The vertical singlet–triplet gap of PH, by partitioning

PH has a bond of 1.43 Å, with z pointing from P to H. Ĥ is the Coulomb Hamiltonian of 6 electrons in all 10 6-31G orbitals outside a frozen core of 10 electrons, where Hartree–Fock (ROHF) fills 4σ² 5σ² 2π². Its rounded integrals define a finite-basis problem, not the continuum one. Energies are in mEh, with totals counted from E(ROHF) = −341.241 Eh. The spin-averaged Fock levels are 4σ −782 (75% on P), 5σ −448 (69% on P), 2π −162 (100% on P), 6σ 198, 7σ 374, 8σ 458, 3π 469 and 9σ 1132. Percentages are uncertified weights of orbitals on atoms and, below, of vectors in excitations i → a of the ROHF determinant (only the largest are listed).

Bound G = E(triplet) − E(singlet) between the lowest states of each spin in these orbitals (labels in C₂v), from growing sets of perturbatively selected configurations. Bounds are rounded outwards. Widths are taken from the printed bounds; other table entries, intermediate steps and diagnostics use unrounded values.

As an exception, the bounds on G come from the printed bounds on the two energies. The Ritz bound U is rounded up.

Each set starts from the heaviest configuration in its spin's lowest state, as found by an untimed diagonalization. The kept configurations give a Ritz bound U, with residual r. Replacing Ĥ's block among the others by anything smaller gives a lower bound, as a small Schur complement. Two choices are a flat floor q, and a scaled diagonal U + κ(D − U), with D each configuration's mean energy. The best q and κ are found from that whole block, and proved by Cholesky factorizations. For small r, the scaled bound is usually about U − e₂/κ, where e₂ = Σr²/(D − U) is the second-order correction.

The singlet (1378 ¹A₁ states) starts from another filling of 2π². Left outside is a state that is 95% other fillings of 2π², too low for a useful κ. With a residual norm of 269.75 and q = 16, the flat bound is 43.33 − √(27.33² + 269.75²) ≈ −228.
kept | ms | U | ‖r‖ | q | flat bound | e₂ | κ | scaled bound | state that limits κ
1 | 660 | 70.7 | 270 | 16 | −227.8 | – | – | – | 95% other fillings of 2π²
7 | 1200 | 41.2 | 234 | 445 | −69.2 | 33.3 | 0.61 | −12.4 | 22% 5σ → 6σ
25 | 1100 | 25.7 | 189 | 452 | −49.6 | 18.1 | 0.63 | −3.3 | 24% 5σ → 6σ
91 | 960 | 7.4 | 62.8 | 476 | −1.8 | 1.85 | 0.66 | 4.4 | 28% 2π² → 6σ 7σ
256 | 1200 | 5.84 | 35.6 | 620 | 3.61 | 0.420 | 0.67 | 5.18 | 24% 2π² → 6σ 7σ
620 | 2600 | 5.414 | 9.20 | 622 | 5.265 | 0.0266 | 0.69 | 5.373 | 18% 2π² → 6σ²
With 256 kept, the scaled bound is 0.21 under the uncertified 5.386, and the flat one 1.8. Plain U − e₂ is no bound: with 7 kept it gives 7.9, above that 5.386.

The triplet (1732 ³A₂ states) starts from ROHF's occupations. Its largest second-order terms are 6.41 (5σ² → 6σ²), 4.66 (5σ 2π → 8σ 3π) and 3.62 (4σ → 6σ). With a residual norm of 251.43 and q = 286, the flat bound is 143.00 − √(143.00² + 251.43²) ≈ −146.3.
kept | ms | U | ‖r‖ | q | flat bound | e₂ | κ | scaled bound | state that limits κ
1 | 3300 | 0 | 251 | 286 | −146.3 | 44.0 | 0.55 | −72.3 | 66% 5σ → 6σ
8 | 3200 | −12.0 | 229 | 298 | −134.0 | 31.3 | 0.59 | −62.3 | 69% 5σ → 6σ
30 | 2700 | −23.0 | 191 | 301 | −112.6 | 19.5 | 0.61 | −54.3 | 67% 5σ → 6σ
114 | 2500 | −41.1 | 68.7 | 329 | −55.1 | 2.44 | 0.69 | −44.8 | 49% 2π → 3π
309 | 4500 | −43.08 | 40.9 | 1311 | −44.38 | 0.608 | 0.75 | −43.93 | 21% 4σ 5σ 2π → 6σ 7σ 3π
785 | 5000 | −43.62 | 17.1 | 1328 | −43.85 | 0.0923 | 0.81 | −43.75 | 6.9% 5σ² → 3π²
With 309 kept, the scaled bound is 0.21 under the uncertified −43.720, and the flat one 0.66. Plain U − e₂ is no bound: with 8 kept it gives −43.3, above that −43.720. Ignoring the signs outside the kept 309, as Gershgorin's discs do, would cut κ from 0.75 to 0.08.

Factorizations show that no other symmetry of either spin in this space falls below its bound. Row by row, with the better lower bound, G lies in [−143.0, 227.8], [−103.5, 0.4], [−80.0, −19.7], [−52.2, −45.5], [−49.77, −48.26] and [−49.164, −48.993]. The last is [−1.3379, −1.3331] eV, with a width of 0.35% of the uncertified |G| = 49.11 mEh. In this space the triplet is lower, as row 3 is the first to show.

Varying P–H, with new orbitals and about 45% kept:
P–H | singlet | energy | triplet | energy | G
1.20 Å | ¹A₁, 97% other fillings of 2π² | [43.536, 43.583] | ³A₂, 97% ROHF's occupations | [−6.11, −5.98] | [−49.693, −49.516]
1.43 Å | ¹A₁, 97% other fillings of 2π² | [5.373, 5.414] | ³A₂, 96% ROHF's occupations | [−43.75, −43.62] | [−49.164, −48.993]
1.70 Å | ¹A₁, 95% other fillings of 2π² | [14.099, 14.131] | ³A₂, 95% ROHF's occupations | [−35.055, −34.969] | [−49.186, −49.068]
1.90 Å | ¹A₁, 93% other fillings of 2π² | [30.915, 30.941] | ³A₂, 92% ROHF's occupations | [−18.924, −18.857] | [−49.865, −49.772]
2.30 Å | ¹A₁, 87% other fillings of 2π² | [64.525, 64.547] | ³A₂, 81% ROHF's occupations | [11.193, 11.259] | [−53.354, −53.266]